Two equal rooms joined by one door

The hard box 0 < x < 14, 0 < y < 4 has a thin hard wall at x = 7, open for 0 < y < 3. Bound the lowest levels of the continuum −∇².

Bounds, including those on the lowest level's shift, are rounded outwards (lower ones down, upper ones up). Gaps and the shift come from the printed numbers.

Without the wall, the first levels are 53π²/784 = 0.6672 and 65π²/784 = 0.818271. With the door shut, the first is 65π²/784 = 0.818271. At energy E, the mode sin qy with q = mπ/4 has κ = √(q² − E), and with unit value at the wall and zero at both ends, its slope drops there by D = 2κ coth 7κ.

Weinstein's method lowers the levels by relaxing ψ = 0 on the wall to the single condition ∫gψ dy = 0. Take g = 6 on (3, 3.25) and 1 on (3.25, 4), so that G = ∫g sin qy dy = [6 cos(3q) − 5 cos(13q/4) − cos(4q)]/q. At E = 0.717:

m | κ | D | G | G²/D ≤
1 | 0.31646i | −0.4756 | 1.1646 | −2.851
2 | 1.323 | 2.646 | −1.855 | 1.301
3 | 2.199 | 4.398 | 1.811 | 0.746
4 | 3.0253 | 6.051 | −1.1028 | 0.201
5 | 3.8346 | 7.669 | 0.086 | 0.001
6 | 4.6357 | 9.271 | 0.768 | 0.064
7 | 5.432 | 10.86 | −1.095 | 0.111
8 | 6.226 | 12.45 | 0.796 | 0.051
9 | 7.018 | 14.04 | −0.066 | 0.001
10 | 7.808 | 15.62 | −0.715 | 0.033

The later terms add at most 0.275, for a total of at most −0.067. A negative total means that the constraint removes the one level below E, so λ₁ ≥ 0.717. From above, let ψ solve −∇²ψ = Eψ in each room. Across the door it is piecewise linear, with 0 at the ends and 6 at 1.5 and 5 at 2.5. Its transform is F = [5 sin(3q/2) + 9 sin(5q/2) − 10 sin(3q)]/q². At E = 0.728:

m | κ | D | F | F²D ≤
1 | 0.33339i | −0.6375 | 9.505 | −57.59
2 | 1.319 | 2.638 | 2.9065 | 22.29
3 | 2.1963 | 4.393 | −2.2387 | 22.02
4 | 3.0235 | 6.047 | 0.405 | 1.00
5 | 3.833 | 7.666 | 0.111 | 0.10
6 | 4.6345 | 9.269 | −0.578 | 3.10
7 | 5.431 | 10.86 | 0.662 | 4.76
9 | 7.017 | 14.03 | −0.400 | 2.25
10 | 7.807 | 15.61 | 0.208 | 0.68
11 | 8.597 | 17.19 | −0.023 | 0.01

The modes that the table skips have F = 0. The later terms add at most 1.21, for a total of at most −0.17. This has the sign of ∫|∇ψ|² − Eψ², so λ₁ ≤ 0.728. With several functions of each kind the sums become matrices, whose negative eigenvalues count the levels. The first row below starts afresh, with a constant g on each piece of wall and a single hat function in each door, and later rows subdivide these, most finely near the wall's tips. Levels that the first row already fixes to within 0.05% are left out.

functions g, ψ | λ₁ | λ₃ | λ₅ | λ₁'s gap/shift | time
1, 1 | 0.708 to 0.744 | 1.116 to 1.175 | 1.913 to 1.958 | 37% | 0.1 s
3, 3 | 0.7181 to 0.7255 | 1.130 to 1.143 | 1.924 to 1.937 | 7.6% | 0.1 s
6, 7 | 0.7200 to 0.7218 | 1.133 to 1.137 | 1.926 to 1.930 | 1.8% | 0.2 s
13, 15 | 0.72069 to 0.72084 | 1.134 to 1.135 | 1.927 to 1.928 | 0.15% | 0.2 s

The shift of λ₁ from the shut room is 0.09743 to 0.09759, and the table divides by the first. This shift is also the splitting from the lowest odd state, since that ignores the door.